An exotic atom with two τ⁻, two p̄ and one μ⁻ around a charge 6

Two τ⁻, two p̄ and one μ⁻, with masses rounded to 17, 9 and 1, move in the continuum around a fixed point charge, with Coulomb forces alone: H = Σ (pᵢ²/(2mᵢ) − 6/rᵢ) + Σ 1/rᵢⱼ. The τ⁻ are spin-½ fermions. The p̄ are spin-½ fermions. Bound the lowest energy E.

Final and intermediate bounds are rounded outwards (lower ones down, upper ones up). Gaps come from the printed bounds.

1. No repulsion. The 1s orbitals have exponents 102, 54 and 6 and energies −306, −162 and −18, so E ≥ −2·306 − 2·162 − 18 = −954.

2. Pair projections. By Cauchy–Schwarz, 1/rᵢⱼ is at least 1/⟨rᵢⱼ⟩ times the projector on both being in 1s. For 1s exponents a and b, ⟨r⟩ = 3/(2a) + 3/(2b) − (3a² + 7ab + 3b²)/(2(a + b)³). With lengths in units of 1/6:
τ⁻τ⁻: ⟨r⟩ = 35/(16·17) ≤ 0.1287, and 6/0.1287 ≥ 46.62
τ⁻p̄: ⟨r⟩ = 3/34 + 3/18 − (3·17² + 7·17·9 + 3·9²)/(2·26³) ≤ 0.1929, and 6/0.1929 ≥ 31.10
τ⁻μ⁻: ⟨r⟩ = 3/34 + 3/2 − (3·17² + 7·17 + 3·1²)/(2·18³) ≤ 1.504, and 6/1.504 ≥ 3.98
p̄p̄: ⟨r⟩ = 35/(16·9) ≤ 0.2431, and 6/0.2431 ≥ 24.68
p̄μ⁻: ⟨r⟩ = 3/18 + 3/2 − (3·9² + 7·9 + 3·1²)/(2·10³) ≤ 1.513, and 6/1.513 ≥ 3.96
Leaving 1s costs at least 229.5 for τ⁻, 121.5 for p̄ and 13.5 for μ⁻. The projectors commute, so it's enough to list the extra energy by how many of each species stay in 1s:
(2, 2, 1): 46.62 + 4·31.10 + 2·3.98 + 24.68 + 2·3.96 = 211.58
(2, 2, 0): 13.5 + 46.62 + 4·31.10 + 24.68 = 209.2
(2, 1, 1): 121.5 + 46.62 + 2·31.10 + 2·3.98 + 3.96 = 242.24
(2, 1, 0): 121.5 + 13.5 + 46.62 + 2·31.10 = 243.82
(1, 2, 1): 229.5 + 2·31.10 + 3.98 + 24.68 + 2·3.96 = 328.28
In all other cases the excitations alone cost more than the first row. The least is at (2, 2, 0), so E ≥ −954 + 209.2 = −744.8.

3. A trial state. The orbital e^(−ar) has ⟨p²⟩ = a² and ⟨1/r⟩ = a, and repels e^(−br) by ab(a² + 3ab + b²)/(a + b)³. Use e^(−94r) for τ⁻, e^(−40r) for p̄ and e^(−2r) for μ⁻, with opposite spins for the two τ⁻ and for the two p̄.
τ⁻: 94²/34 − 6·94 ≤ −304.1
p̄: 40²/18 − 6·40 ≤ −151.1
μ⁻: 2²/2 − 6·2 = −10
τ⁻τ⁻: ⟨1/r⟩ = 5·94/8 = 58.75
τ⁻p̄: ⟨1/r⟩ = 94·40·(94² + 3·94·40 + 40²)/134³ ≤ 33.94
τ⁻μ⁻: ⟨1/r⟩ = 94·2·(94² + 3·94·2 + 2²)/96³ ≤ 2.00
p̄p̄: ⟨1/r⟩ = 5·40/8 = 25
p̄μ⁻: ⟨1/r⟩ = 40·2·(40² + 3·40·2 + 2²)/42³ ≤ 2.00
E ≤ −2·304.1 − 2·151.1 − 10 + 58.75 + 4·33.94 + 2·2.00 + 25 + 2·2.00 ≤ −692.8.

Result: −744.8 ≤ E ≤ −692.8. The gap is 19.9% of the trial energy's rise above step 1, 261.2. The trial orbitals correspond to charges of about 5.53 for τ⁻, 4.44 for p̄ and 2.00 for μ⁻. Step 2 is limited by the escape of one μ⁻ from 1s, which saves 2.38 against (2, 2, 1).

Second case. Two τ⁻, two p̄ and one μ⁻, with masses rounded to 17, 9 and 1, move in the continuum around a fixed point charge, with Coulomb forces alone: H = Σ (pᵢ²/(2mᵢ) − 8/rᵢ) + Σ 1/rᵢⱼ.

1. No repulsion. The 1s orbitals have exponents 136, 72 and 8 and energies −544, −288 and −32, so E ≥ −2·544 − 2·288 − 32 = −1696.

2. Pair projections. With lengths in units of 1/8:
τ⁻τ⁻: ⟨r⟩ = 35/(16·17) ≤ 0.1287, and 8/0.1287 ≥ 62.16
τ⁻p̄: ⟨r⟩ = 3/34 + 3/18 − (3·17² + 7·17·9 + 3·9²)/(2·26³) ≤ 0.1929, and 8/0.1929 ≥ 41.47
τ⁻μ⁻: ⟨r⟩ = 3/34 + 3/2 − (3·17² + 7·17 + 3·1²)/(2·18³) ≤ 1.504, and 8/1.504 ≥ 5.31
p̄p̄: ⟨r⟩ = 35/(16·9) ≤ 0.2431, and 8/0.2431 ≥ 32.90
p̄μ⁻: ⟨r⟩ = 3/18 + 3/2 − (3·9² + 7·9 + 3·1²)/(2·10³) ≤ 1.513, and 8/1.513 ≥ 5.28
Leaving 1s costs at least 408 for τ⁻, 216 for p̄ and 24 for μ⁻.
(2, 2, 1): 62.16 + 4·41.47 + 2·5.31 + 32.90 + 2·5.28 = 282.12
(2, 2, 0): 24 + 62.16 + 4·41.47 + 32.90 = 284.94
(2, 1, 1): 216 + 62.16 + 2·41.47 + 2·5.31 + 5.28 = 377
(2, 1, 0): 216 + 24 + 62.16 + 2·41.47 = 385.1
(1, 2, 1): 408 + 2·41.47 + 5.31 + 32.90 + 2·5.28 = 539.71
In all other cases the excitations alone cost more than the first row. The least is at (2, 2, 1), so E ≥ −1696 + 282.12 ≥ −1413.9.

3. A trial state. Use e^(−128r) for τ⁻, e^(−60r) for p̄ and e^(−4r) for μ⁻, with opposite spins for the two τ⁻ and for the two p̄.
τ⁻: 128²/34 − 8·128 ≤ −542.1
p̄: 60²/18 − 8·60 = −280
μ⁻: 4²/2 − 8·4 = −24
τ⁻τ⁻: ⟨1/r⟩ = 5·128/8 = 80
τ⁻p̄: ⟨1/r⟩ = 128·60·(128² + 3·128·60 + 60²)/188³ ≤ 49.73
τ⁻μ⁻: ⟨1/r⟩ = 128·4·(128² + 3·128·4 + 4²)/132³ ≤ 4.00
p̄p̄: ⟨1/r⟩ = 5·60/8 = 37.5
p̄μ⁻: ⟨1/r⟩ = 60·4·(60² + 3·60·4 + 4²)/64³ ≤ 3.97
E ≤ −2·542.1 − 2·280 − 24 + 80 + 4·49.73 + 2·4.00 + 37.5 + 2·3.97 ≤ −1335.8.

Result: −1413.9 ≤ E ≤ −1335.8. The gap is 21.7% of the trial energy's rise above step 1, 360.2. The trial orbitals correspond to charges of about 7.53 for τ⁻, 6.67 for p̄ and 4.00 for μ⁻.

Third case. Two τ⁻, two p̄ and one μ⁻, with masses rounded to 17, 9 and 1, move in the continuum around a fixed point charge, with Coulomb forces alone: H = Σ (pᵢ²/(2mᵢ) − 30/rᵢ) + Σ 1/rᵢⱼ.

1. No repulsion. The 1s orbitals have exponents 510, 270 and 30 and energies −7650, −4050 and −450, so E ≥ −2·7650 − 2·4050 − 450 = −23850.

2. Pair projections. With lengths in units of 1/30:
τ⁻τ⁻: ⟨r⟩ = 35/(16·17) ≤ 0.1287, and 30/0.1287 ≥ 233.1
τ⁻p̄: ⟨r⟩ = 3/34 + 3/18 − (3·17² + 7·17·9 + 3·9²)/(2·26³) ≤ 0.1929, and 30/0.1929 ≥ 155.5
τ⁻μ⁻: ⟨r⟩ = 3/34 + 3/2 − (3·17² + 7·17 + 3·1²)/(2·18³) ≤ 1.504, and 30/1.504 ≥ 19.9
p̄p̄: ⟨r⟩ = 35/(16·9) ≤ 0.2431, and 30/0.2431 ≥ 123.4
p̄μ⁻: ⟨r⟩ = 3/18 + 3/2 − (3·9² + 7·9 + 3·1²)/(2·10³) ≤ 1.513, and 30/1.513 ≥ 19.8
Leaving 1s costs at least 5737 for τ⁻, 3037 for p̄ and 337 for μ⁻.
(2, 2, 1): 233.1 + 4·155.5 + 2·19.9 + 123.4 + 2·19.8 = 1057.9
(2, 2, 0): 337 + 233.1 + 4·155.5 + 123.4 = 1315.5
(2, 1, 1): 3037 + 233.1 + 2·155.5 + 2·19.9 + 19.8 = 3640.7
(1, 2, 1): 5737 + 2·155.5 + 19.9 + 123.4 + 2·19.8 = 6230.9
In all other cases the excitations alone cost more than the first row. The least is at (2, 2, 1), so E ≥ −23850 + 1057.9 ≥ −22793.

3. A trial state. Use e^(−500r) for τ⁻, e^(−260r) for p̄ and e^(−26r) for μ⁻, with opposite spins for the two τ⁻ and for the two p̄.
τ⁻: 500²/34 − 30·500 ≤ −7647
p̄: 260²/18 − 30·260 ≤ −4044
μ⁻: 26²/2 − 30·26 = −442
τ⁻τ⁻: ⟨1/r⟩ = 5·500/8 = 312.5
τ⁻p̄: ⟨1/r⟩ = 500·260·(500² + 3·500·260 + 260²)/760³ ≤ 209.6
τ⁻μ⁻: ⟨1/r⟩ = 500·26·(500² + 3·500·26 + 26²)/526³ ≤ 25.9
p̄p̄: ⟨1/r⟩ = 5·260/8 = 162.5
p̄μ⁻: ⟨1/r⟩ = 260·26·(260² + 3·260·26 + 26²)/286³ ≤ 25.6
E ≤ −2·7647 − 2·4044 − 442 + 312.5 + 4·209.6 + 2·25.9 + 162.5 + 2·25.6 ≤ −22407.

Result: −22793 ≤ E ≤ −22407. The gap is 26.7% of the trial energy's rise above step 1, 1443. The trial orbitals correspond to charges of about 29.4 for τ⁻, 28.9 for p̄ and 26.0 for μ⁻.